A one-dimensional cluster A₃B₂ with contact forces

The real line holds three bosons A of mass 2 and two bosons B of mass 3. H = Σpᵢ²/2mᵢ + Σgᵢⱼδ(xᵢ − xⱼ) over ten pairs (ħ = 1), where g(AA) = −2, g(AB) = −2 and g(BB) = −1. Is A₃B₂ stable, and where is the bottom E of its spectrum?

Decimal bounds, including those on the margin of stability, are rounded outwards (lower ones down, upper ones up). Percentages come from the printed bounds.

A pair of reduced mass μ has the cusp exp(−κ|x|), with κ = −μg: κ(AA) = 2 × 1 = 2, κ(AB) = 2 × 6/5 = 12/5 and κ(BB) = 1 × 3/2 = 3/2. So A₂ is bound at −½ × 2 × 2 = −2, AB is bound at −½ × 12/5 × 2 = −12/5 and B₂ is bound at −½ × 3/2 × 1 = −3/4.

Hall–Post: the internal kinetic energy is the sum of the pairs' relative ones with weights (mᵢ + mⱼ)/12, and each weight divides that pair's energy. That gives E ≥ −3 × 2/(1/3) − 6 × (12/5)/(5/12) − (3/4)/(1/2) = −2703/50 = −54.0600.

Barta: E is at least the least Hψ/ψ of any positive ψ. The product ψ of the ten cusps cancels every δ, and decays in each gap at the rate a = Σκ of the pairs spanning it. With vᵢ = −∂ᵢ ln ψ/mᵢ, the six orderings up to reflection have
ordering | a | v | Hψ/ψ = −Σ½mv² | probability, rounded to sum to 1
AAABB | 44/5, 68/5, 72/5, 87/10 | −22/5, −12/5, −2/5, 19/10, 29/10 | −484/25 − 144/25 − 4/25 − 1083/200 − 2523/200 = −4331/100 | 0.1760
AABAB | 44/5, 68/5, 127/10, 87/10 | −22/5, −12/5, 3/10, 2, 29/10 | −484/25 − 144/25 − 27/200 − 4 − 2523/200 = −4187/100 | 0.1995
AABBA | 44/5, 68/5, 127/10, 44/5 | −22/5, −12/5, 3/10, 13/10, 22/5 | −484/25 − 144/25 − 27/200 − 507/200 − 484/25 = −943/20 | 0.1972
ABAAB | 44/5, 127/10, 127/10, 87/10 | −22/5, −13/10, 0, 2, 29/10 | −484/25 − 507/200 − 4 − 2523/200 = −3851/100 | 0.2136
ABABA | 44/5, 127/10, 127/10, 44/5 | −22/5, −13/10, 0, 13/10, 22/5 | −484/25 − 507/200 − 507/200 − 484/25 = −4379/100 | 0.1056
BAAAB | 87/10, 127/10, 127/10, 87/10 | −29/10, −2, 0, 2, 29/10 | −2523/200 − 4 − 4 − 2523/200 = −3323/100 | 0.1081
The least value, in AABBA, proves E ≥ −943/20 = −47.1500. The probabilities go as 1/Πa, halved for ABABA and BAAAB with no separate mirror image, and averaging with their unrounded values gives E ≤ −41.7161.

The v need not be a gradient. Squaring ∂ᵢ + mᵢvᵢ proves E ≥ −max Σ½mv² whenever the separation speeds of two neighbours, before and after their exchange, add up to at least −2g: 4 for AA, 4 for AB and 2 for BB. The optimum rounds to this, with v reversed and negated in mirror images.
ordering | v | Σ½mv²
AAABB | −4.35, −2.35, −0.35, 1.85, 2.85 | 41.885
AABAB | −4.33, −2.33, 0.08, 1.88, 3.09 | 42.04395
AABBA | −4.22, −2.22, 0.29, 1.29, 4.08 | 42.0055
ABAAB | −4.28, −1.64, −0.05, 1.95, 3.24 | 41.9042
ABABA | −4.2, −1.49, 0, 1.49, 4.2 | 41.9403
BAAAB | −3.36, −2, 0, 2, 3.36 | 41.8688
In AABBA, for instance, AA has 2 × 2 = 4, AB has 2.51 + 1.49 = 4 with ABABA, BB has 2 × 1 = 2 and BA has 2.79 + 1.21 = 4 with AABAB. Hence E ≥ −42.04395.

For an upper bound, let the rate in a gap depend freely on the two groups that it separates: a = 8.6 for A–A₂B₂, 9.2 for B–A₃B, 13.3 for A₂–AB₂, 13 for AB–A₂B and 14.3 for B₂–A₃.
ordering | probability | v | Σ½mv² | contacts Σga
AAABB | 0.1808 | −4.3, −2.35, −0.5, 1.7, 46/15 | 42.70 | −17.2 − 26.6 − 28.6 − 9.2 = −81.6
AABAB | 0.1989 | −4.3, −2.35, 0.1, 1.9, 46/15 | 41.74 | −17.2 − 26.6 − 26 − 18.4 = −88.2
AABBA | 0.2128 | −4.3, −2.35, 0.1, 22/15, 4.3 | 45.74 | −17.2 − 26.6 − 13 − 17.2 = −74
ABAAB | 0.2035 | −4.3, −22/15, 0, 1.9, 46/15 | 39.43 | −17.2 − 26 − 26 − 18.4 = −87.6
ABABA | 0.1089 | −4.3, −22/15, 0, 22/15, 4.3 | 43.43 | −17.2 − 26 − 26 − 17.2 = −86.4
BAAAB | 0.0951 | −46/15, −1.9, 0, 1.9, 46/15 | 35.43 | −18.4 − 26 − 26 − 18.4 = −88.8
The unrounded entries give E ≤ −41.8416, and sums of 3, 8 and 24 such functions, with identical particles told apart and then symmetrized, give −41.8571, −41.8839 and −41.8869 (2.5 s).

Against E ≤ −41.8869, relative gaps are 29% for Hall–Post, 13% for Barta and 0.16% for the unrounded v, whose bound is −41.9525 (10 ms). Uncertified, the optimum's multipliers (and the trial state) give probability 0.226 (0.217) to AABBA, 0.195 (0.201) to ABAAB and 0.199 (0.200) to AABAB, the trial state's three likeliest orderings, while ⟨δ⟩ is 4.23 (4.20) for AA, 4.52 (4.51) for AB and 4.29 (4.36) for BB.

The same bound on the fragments gives thresholds of at least −21.9940 for B + A₃B, at least −20.3305 for A + A₂B₂, at least −11.4652 for AB + A₂B, at least −9.2546 for A₂ + AB₂ and −35/4 for B₂ + A₃. So A₃B₂ is stable, by at least 19.8929, or about 47% of |E|.